Bounding H² instead of H: the Majorana–Hubbard model on a graph of six sites and six bonds

The γᵢ are Hermitian, with γᵢγⱼ + γⱼγᵢ = 2δᵢⱼ, and act on 8 states, of both fermion parities. A string is a Hermitian product such as iγ₁γ₂, and squares to 1. Enclose the lowest eigenvalue E₀ of
  (a) H = −2iγ₁γ₂ + 2iγ₂γ₃ − iγ₃γ₄ − iγ₄γ₅ − iγ₄γ₆ + 2iγ₅γ₆ + γ₂γ₃γ₄γ₅ + γ₂γ₃γ₄γ₆
  (b) H = 2iγ₁γ₂ + 2iγ₂γ₃ + iγ₃γ₄ + iγ₄γ₅ + iγ₄γ₆ + iγ₅γ₆ + γ₃γ₄γ₅γ₆

Bounds are rounded outwards (lower ones down, upper ones up). Percentages come from the rounded numbers as printed.

(a) A sum Σ aP of mutually anticommuting strings squares to Σ a², so it is at least −√(Σ a²). Splitting the terms into such groups,
  −2iγ₁γ₂ + 2iγ₂γ₃ ≥ −√(4 + 4) = −2√2
  −iγ₃γ₄ − iγ₄γ₅ − iγ₄γ₆ ≥ −√(1 + 1 + 1) = −√3
  γ₂γ₃γ₄γ₅ + γ₂γ₃γ₄γ₆ + 2iγ₅γ₆ ≥ −√(1 + 1 + 4) = −√6
and E₀ ≥ −2√2 − √3 − √6 ≥ −7.0100.

In H², only commuting pairs leave cross terms:
  2(−2iγ₁γ₂)(−iγ₃γ₄) = −4γ₁γ₂γ₃γ₄
  2(−2iγ₁γ₂)(−iγ₄γ₅) = −4γ₁γ₂γ₄γ₅
  2(−2iγ₁γ₂)(−iγ₄γ₆) = −4γ₁γ₂γ₄γ₆
  2(−2iγ₁γ₂)(2iγ₅γ₆) = 8γ₁γ₂γ₅γ₆
  2(2iγ₂γ₃)(−iγ₄γ₅) = 4γ₂γ₃γ₄γ₅
  2(2iγ₂γ₃)(−iγ₄γ₆) = 4γ₂γ₃γ₄γ₆
  2(2iγ₂γ₃)(2iγ₅γ₆) = −8γ₂γ₃γ₅γ₆
  2(2iγ₂γ₃)(γ₂γ₃γ₄γ₅) = −4iγ₄γ₅
  2(2iγ₂γ₃)(γ₂γ₃γ₄γ₆) = −4iγ₄γ₆
  2(−iγ₃γ₄)(2iγ₅γ₆) = 4γ₃γ₄γ₅γ₆
  2(−iγ₃γ₄)(γ₂γ₃γ₄γ₅) = 2iγ₂γ₅
  2(−iγ₃γ₄)(γ₂γ₃γ₄γ₆) = 2iγ₂γ₆
  2(−iγ₄γ₅)(γ₂γ₃γ₄γ₅) = 2iγ₂γ₃
  2(−iγ₄γ₆)(γ₂γ₃γ₄γ₆) = 2iγ₂γ₃
So H² = 17 − 4γ₁γ₂γ₃γ₄ − 4γ₁γ₂γ₄γ₅ − 4γ₁γ₂γ₄γ₆ + 8γ₁γ₂γ₅γ₆ + 4γ₂γ₃γ₄γ₅ + 4γ₂γ₃γ₄γ₆ − 8γ₂γ₃γ₅γ₆ − 4iγ₄γ₅ − 4iγ₄γ₆ + 4γ₃γ₄γ₅γ₆ + 2iγ₂γ₅ + 2iγ₂γ₆ + 4iγ₂γ₃. Shifting H cancels γ₂γ₃γ₄γ₅, γ₂γ₃γ₄γ₆, iγ₄γ₅ and iγ₄γ₆: (H − 2)² = 21 − 4γ₁γ₂γ₃γ₄ − 4γ₁γ₂γ₄γ₅ − 4γ₁γ₂γ₄γ₆ + 8γ₁γ₂γ₅γ₆ + 8iγ₁γ₂ − 8γ₂γ₃γ₅γ₆ − 4iγ₂γ₃ + 4γ₃γ₄γ₅γ₆ + 2iγ₂γ₅ + 2iγ₂γ₆ + 4iγ₃γ₄ − 8iγ₅γ₆.

Grouping again,
  8iγ₁γ₂ − 8γ₂γ₃γ₅γ₆ ≤ √(64 + 64) = 8√2
  −4iγ₂γ₃ − 4γ₁γ₂γ₄γ₅ − 4γ₁γ₂γ₄γ₆ + 8γ₁γ₂γ₅γ₆ ≤ √(16 + 16 + 16 + 64) = 4√7
  2iγ₂γ₅ + 2iγ₂γ₆ − 8iγ₅γ₆ ≤ √(4 + 4 + 64) = 6√2
  4iγ₃γ₄ − 4γ₁γ₂γ₃γ₄ + 4γ₃γ₄γ₅γ₆ ≤ 12 (term by term)
Thus (H − 2)² ≤ 33 + 14√2 + 4√7 and E₀ ≥ −5.9613.

For an upper bound, start from the state with iγ₁γ₂ = iγ₃γ₄ = 1, iγ₅γ₆ = −1. With c = cos θ and s = sin θ, U = exp(iθG/2) has U†PU = cP + i·sPG if P anticommutes with G. Apply U in turn for
  G = iγ₁γ₃, c₁ = 4/5, s₁ = 3/5
  G = iγ₃γ₆, c₂ = 40/41, s₂ = −9/41
  G = iγ₃γ₅, c₃ = 40/41, s₃ = −9/41
Only products of the fixed strings have nonzero means in the starting state, so ⟨iγ₁γ₂⟩ = c₁ = 4/5, ⟨iγ₂γ₃⟩ = −s₁c₂c₃ = −960/1681, ⟨iγ₃γ₄⟩ = c₁c₂c₃ = 1280/1681, ⟨iγ₄γ₅⟩ = −c₁c₂s₃ = 288/1681, ⟨iγ₄γ₆⟩ = −c₁s₂ = 36/205, ⟨iγ₅γ₆⟩ = −c₂c₃ = −1600/1681, ⟨γ₂γ₃γ₄γ₅⟩ = ⟨γ₂γ₃γ₄γ₆⟩ = 0. This gives ⟨H⟩ = −2·(4/5) + 2·(−960/1681) − 1280/1681 − 288/1681 − 36/205 + 2·(−1600/1681) ≤ −5.7541.

Hence −5.9613 ≤ E₀ ≤ −5.7541, a gap of 3.6% of the trial energy's depth below the spectrum's mean (at 0). Numerically (uncertified) E₀ ≈ −5.8080, so the lower bound has 74% of the slack.

(b) Grouping the terms,
  2iγ₁γ₂ + 2iγ₂γ₃ ≥ −√(4 + 4) = −2√2
  iγ₄γ₅ + iγ₄γ₆ + iγ₅γ₆ ≥ −√(1 + 1 + 1) = −√3
  iγ₃γ₄ + γ₃γ₄γ₅γ₆ ≥ −2 (term by term)
and E₀ ≥ −2 − 2√2 − √3 ≥ −6.5605.

The cross terms are
  2(2iγ₁γ₂)(iγ₃γ₄) = −4γ₁γ₂γ₃γ₄
  2(2iγ₁γ₂)(iγ₄γ₅) = −4γ₁γ₂γ₄γ₅
  2(2iγ₁γ₂)(iγ₄γ₆) = −4γ₁γ₂γ₄γ₆
  2(2iγ₁γ₂)(iγ₅γ₆) = −4γ₁γ₂γ₅γ₆
  2(2iγ₁γ₂)(γ₃γ₄γ₅γ₆) = 4iγ₁γ₂γ₃γ₄γ₅γ₆
  2(2iγ₂γ₃)(iγ₄γ₅) = −4γ₂γ₃γ₄γ₅
  2(2iγ₂γ₃)(iγ₄γ₆) = −4γ₂γ₃γ₄γ₆
  2(2iγ₂γ₃)(iγ₅γ₆) = −4γ₂γ₃γ₅γ₆
  2(iγ₃γ₄)(iγ₅γ₆) = −2γ₃γ₄γ₅γ₆
  2(iγ₃γ₄)(γ₃γ₄γ₅γ₆) = −2iγ₅γ₆
  2(iγ₄γ₅)(γ₃γ₄γ₅γ₆) = −2iγ₃γ₆
  2(iγ₄γ₆)(γ₃γ₄γ₅γ₆) = 2iγ₃γ₅
  2(iγ₅γ₆)(γ₃γ₄γ₅γ₆) = −2iγ₃γ₄
So H² = 13 − 4γ₁γ₂γ₃γ₄ − 4γ₁γ₂γ₄γ₅ − 4γ₁γ₂γ₄γ₆ − 4γ₁γ₂γ₅γ₆ + 4iγ₁γ₂γ₃γ₄γ₅γ₆ − 4γ₂γ₃γ₄γ₅ − 4γ₂γ₃γ₄γ₆ − 4γ₂γ₃γ₅γ₆ + 2iγ₃γ₅ − 2iγ₃γ₆ − 2γ₃γ₄γ₅γ₆ − 2iγ₅γ₆ − 2iγ₃γ₄.

Grouping again,
  −4γ₁γ₂γ₃γ₄ + 2iγ₃γ₅ − 2iγ₃γ₆ ≤ √(16 + 4 + 4) = 2√6
  −4γ₁γ₂γ₄γ₅ − 4γ₁γ₂γ₄γ₆ − 4γ₁γ₂γ₅γ₆ ≤ √(16 + 16 + 16) = 4√3
  −4γ₂γ₃γ₄γ₅ − 4γ₂γ₃γ₄γ₆ − 4γ₂γ₃γ₅γ₆ − 2γ₃γ₄γ₅γ₆ ≤ √(16 + 16 + 16 + 4) = 2√13
  −2iγ₃γ₄ − 2iγ₅γ₆ + 4iγ₁γ₂γ₃γ₄γ₅γ₆ ≤ 8 (term by term)
Thus H² ≤ 21 + 4√3 + 2√6 + 2√13 and E₀ ≥ −6.3276.

For an upper bound, start from the state with iγ₁γ₂ = iγ₄γ₆ = −1, iγ₃γ₅ = 1. Apply U in turn for
  G = iγ₃γ₆, c₁ = 3/5, s₁ = 4/5
  G = iγ₁γ₃, c₂ = 15/17, s₂ = −8/17
  G = iγ₅γ₆, c₃ = 21/29, s₃ = −20/29
Then ⟨iγ₁γ₂⟩ = ⟨γ₃γ₄γ₅γ₆⟩ = −c₂ = −15/17, ⟨iγ₂γ₃⟩ = s₂ = −8/17, ⟨iγ₃γ₄⟩ = −s₁c₂ = −12/17, ⟨iγ₄γ₅⟩ = c₁s₃ = −12/29, ⟨iγ₄γ₆⟩ = −c₁c₃ = −63/145, ⟨iγ₅γ₆⟩ = −s₁ = −4/5. This gives ⟨H⟩ = 2·(−15/17) + 2·(−8/17) − 12/17 − 12/29 − 63/145 − 4/5 − 15/17 ≤ −5.9423.

Hence −6.3276 ≤ E₀ ≤ −5.9423, a gap of 6.5% of the trial energy's depth below the spectrum's mean (at 0). Numerically E₀ ≈ −5.9504, so the lower bound has 98% of the slack.